Klein–Gordon levels of a spinless particle in a hollow Gaussian well, from both sides

In the continuum in two dimensions (ħ = c = 1, unit mass), (E − V)²ψ = (1 − ∇²)ψ with V = −0.3r²e^(−0.08r²). Bound the lowest positive E for |m| = 3 and |m| = 4. Errors are relative to the binding energy 1 − E.

Bounds are rounded outwards (lower ones down, upper ones up). Errors come from the printed numbers.

In each sector, and for any φ(r), completing a square gives 1 − ∇² ≥ M = 1 + φ′ + (2|m| + 1)φ/r − φ². A solution needs (E − V)² ≥ M somewhere, and V ≤ 0, so E ≥ inf L with L = V + √M. From above, a trial energy E < 1 is at or above the level once ⟨(E − V)²⟩ ≥ 1 + ⟨p²⟩ in some state, so any reduced radial function u gives E ≤ ⟨V⟩ + √(1 + ⟨p²⟩ − ⟨V²⟩ + ⟨V⟩²). From a simple start, and with coefficients from convex optimization, each step adds the term that does best and can be rounded and proved in interval arithmetic, with near ties going to the shorter formula. A few of the others, picked by rank, are compared with it, using unrounded and uncertified optima. The tables give L at a few radii, the lower bound's error, and the time to round and prove it. Errors are measured from the middle of a validated node count's interval.

Take |m| = 3.
1. With φ = 0.99 − 2.9r e^(−r), M = 6.93/r + 0.0199 − 23.2e^(−r) + 8.642r e^(−r) − 8.41r²e^(−2r) and L ≥ 0.047, tightest at r ≈ 3.9.
2. Adding r/√(1 + r²) removes 57% of the error. That gain would be 65% as large with r/(0.04 + r²) and 17% with r/(5 + r). With φ = 28 − 13.5r e^(−r) − 27.01r/√(1 + r²), M = 196/r − 783 − 216.08/√(1 + r²) + 1512.56r/√(1 + r²) − 729.5401r²/(1 + r²) + 27.01r²/(1 + r²)^(3/2) − 108e^(−r) + 769.5r e^(−r) − 729.27r²e^(−r)/√(1 + r²) − 182.25r²e^(−2r) and L ≥ 0.12, tightest at r ≈ 4.0.
3. Adding r e^(−5r) removes 29% of the error. That gain would be 83% as large with r/√(0.25 + r²) and 40% with 1/(1 + r). With φ = 52 − 21r e^(−r) − 51.07r/√(1 + r²) − 483r e^(−5r), φ′ + 7φ/r = 364/r + 21(r − 8)e^(−r) − 51.07(8 + 7r²)/(1 + r²)^(3/2) + 483(5r − 8)e^(−5r) and L ≥ 0.136, tightest at r ≈ 4.3.
A node count gives 0.1747 < E < 0.1748.
step | L(2) | L(3.2) | L(4) | L(4.8) | L(6) | error | time
1 | 0.567 | 0.137 | 0.049 | 0.171 | 0.509 | 15% | 80 ms
2 | 0.145 | 0.158 | 0.121 | 0.185 | 0.423 | 6.6% | 0.2 s
3 | 0.223 | 0.192 | 0.145 | 0.154 | 0.311 | 4.7% | 0.3 s
u = r^(7/2) e^(−0.91r) has ⟨p²⟩ = 0.8281, ⟨V⟩ ≈ −1.02770 and ⟨V²⟩ ≈ 1.18982, so the root is about 1.30171 and E ≤ 0.275 (12%). u = r^(7/2) e^(−0.11r²) has ⟨p²⟩ = 0.88, ⟨V⟩ = −58564/50625 ≈ −1.1568 and ⟨V²⟩ ≈ 1.4004, so the root is about 1.3483 and E ≤ 0.192 (2.1%). The Schrödinger level, near 0.2660 with its rest mass, is too high by about 11%.

Take |m| = 4.
1. With φ = 0.98, M = 8.82/r + 0.0396 and L ≥ 0.163, tightest at r ≈ 4.0.
2. Adding r/(25 + r²) removes 14% of the error. That gain would be 94% as large with r e^(−0.2r). The constant drops out. With φ = 11r/(25 + r²), M = 1 + 110/(25 + r²) − 143r²/(25 + r²)² and L ≥ 0.187, tightest at r ≈ 4.1.
A node count gives 0.33277 < E < 0.33278.
step | L(2) | L(3.4) | L(4.1) | L(5) | L(6) | error | time
1 | 1.238 | 0.247 | 0.166 | 0.328 | 0.622 | 25% | 20 ms
2 | 1.157 | 0.289 | 0.188 | 0.315 | 0.585 | 22% | 50 ms
u = r^(9/2) e^(−1.1r) has ⟨p²⟩ = 1.21, ⟨V⟩ ≈ −1.0295 and ⟨V²⟩ ≈ 1.1902, so the root is about 1.4421 and E ≤ 0.413 (12%). u = r^(9/2) e^(−0.128r²) has ⟨p²⟩ = 1.28, ⟨V⟩ ≈ −1.14619 and ⟨V²⟩ ≈ 1.37692, so the root is about 1.48890 and E ≤ 0.3428 (1.5%).